Temple and Schur bounds for Fe₄ as a butterfly

All 4 sites are Fe³⁺ (s = 5/2). H = Σ J Sᵢ·Sⱼ over 5 bonds (model values, cm⁻¹):
J = 50 on 1–2, 1–3, 1–4, 2–4
J = 40 on 2–3
Bound E(S), the lowest energy of total spin S, and find the ground state's spin.

Bounds are rounded outwards (lower ones down, upper ones up), and the squared elements w and the terms of Schur's sum are rounded up. Errors and differences come from the printed numbers.

With S(…) summing spins, H is H₀ = 50 S₁·S(3,4) + 50 S(1,3,4)·S₂ plus V = −10 S₂·S₃. If S(3,4) and S(1,3,4) have spins a and b, H₀ has Kambe's levels ε = −25 a(a+1) + 25 S(S+1) − 437.5. Also −10 S₂·S₃ ≥ −10×(5/2)×(5/2) = −62.5.

By Weyl, a sector's nth level is at least its nth ε − 62.5; ρ is this bound for n = 2. Its first Kambe state has ⟨H⟩ = η ≥ E, where each bond of V adds J × projection factors × the dot product of the groups it joins. V's squared elements w to other states follow from 6j symbols, and only nonzero ones are listed. Temple gives E ≥ η − Σw/(ρ − η) if η < ρ. The Schur complement gives E ≥ L if L < ρ and Σ w/(ε − 62.5 − L) ≤ η − L.

S = 0, 6 multiplets: (a, b) = (5, 5/2) at ε = −1187.5, (4, 5/2) at −937.5, (3, 5/2) at −737.5, (2, 5/2) at −587.5, …
  η = −1187.5 − 10×(6/7)×(−35/4) = −1112.5, and ρ = −1000.
  To (4, 5/2) at −937.5: w = 10²×275/144 < 191
  Temple: E ≥ −1112.5 − 191/112.5 ≥ −1114.198.
  Schur: L = −1114.173 works, as 191/114.173 ≤ 1.6729 ≤ 1.673.

S = 1, 15 multiplets: (a, b) = (5, 5/2) at ε = −1137.5, (5, 7/2) at −1137.5, (4, 3/2) at −887.5, (4, 5/2) at −887.5, …
  η = −1137.5 − 10×(6/7)×(−31/4) = −14995/14, between −1071.0715 and −1071.0714. The lowest ε is degenerate, so Weyl's E ≥ −1200 stands.

S = 2, 21 multiplets: (a, b) = (5, 5/2) at ε = −1037.5, (5, 7/2) at −1037.5, (5, 9/2) at −1037.5, (4, 3/2) at −787.5, …
  η = −1037.5 − 10×(6/7)×(−23/4) = −13835/14, between −988.2143 and −988.2142. The lowest ε is degenerate, so Weyl's E ≥ −1100 stands.

Diagonalization certifies −1113.35150 ≤ E(0) ≤ −1113.35149. Errors from that upper end, relative to η − E ≈ −1112.5 + 1113.35149 = 0.85149, with Schur and Ritz keeping the lowest Kambe states exactly:
  Weyl: ≥ −1250 (16048%)
  Temple: ≥ −1114.198 (99.4%)
  1 state: ≥ −1114.173 (96.5%), ≤ −1112.5 (100%)
  2 states: ≥ −1113.3533 (0.21%), ≤ −1113.3455 (0.70%)
  3 states: ≥ −1113.35151 (<0.01%), ≤ −1113.35146 (<0.01%)

For other spins Weyl gives E(3) ≥ −950 from (5, 5/2), E(4) ≥ −750 from (5, 5/2), E(5) ≥ −500 from (5, 5/2), and no less for the rest. That leaves S = 0 and 1 open. With every sector diagonalized, E(0) ≤ −1113.35149 and any other spin has E ≥ −1081.783, so 0 is lowest, by at least 31.56849 cm⁻¹.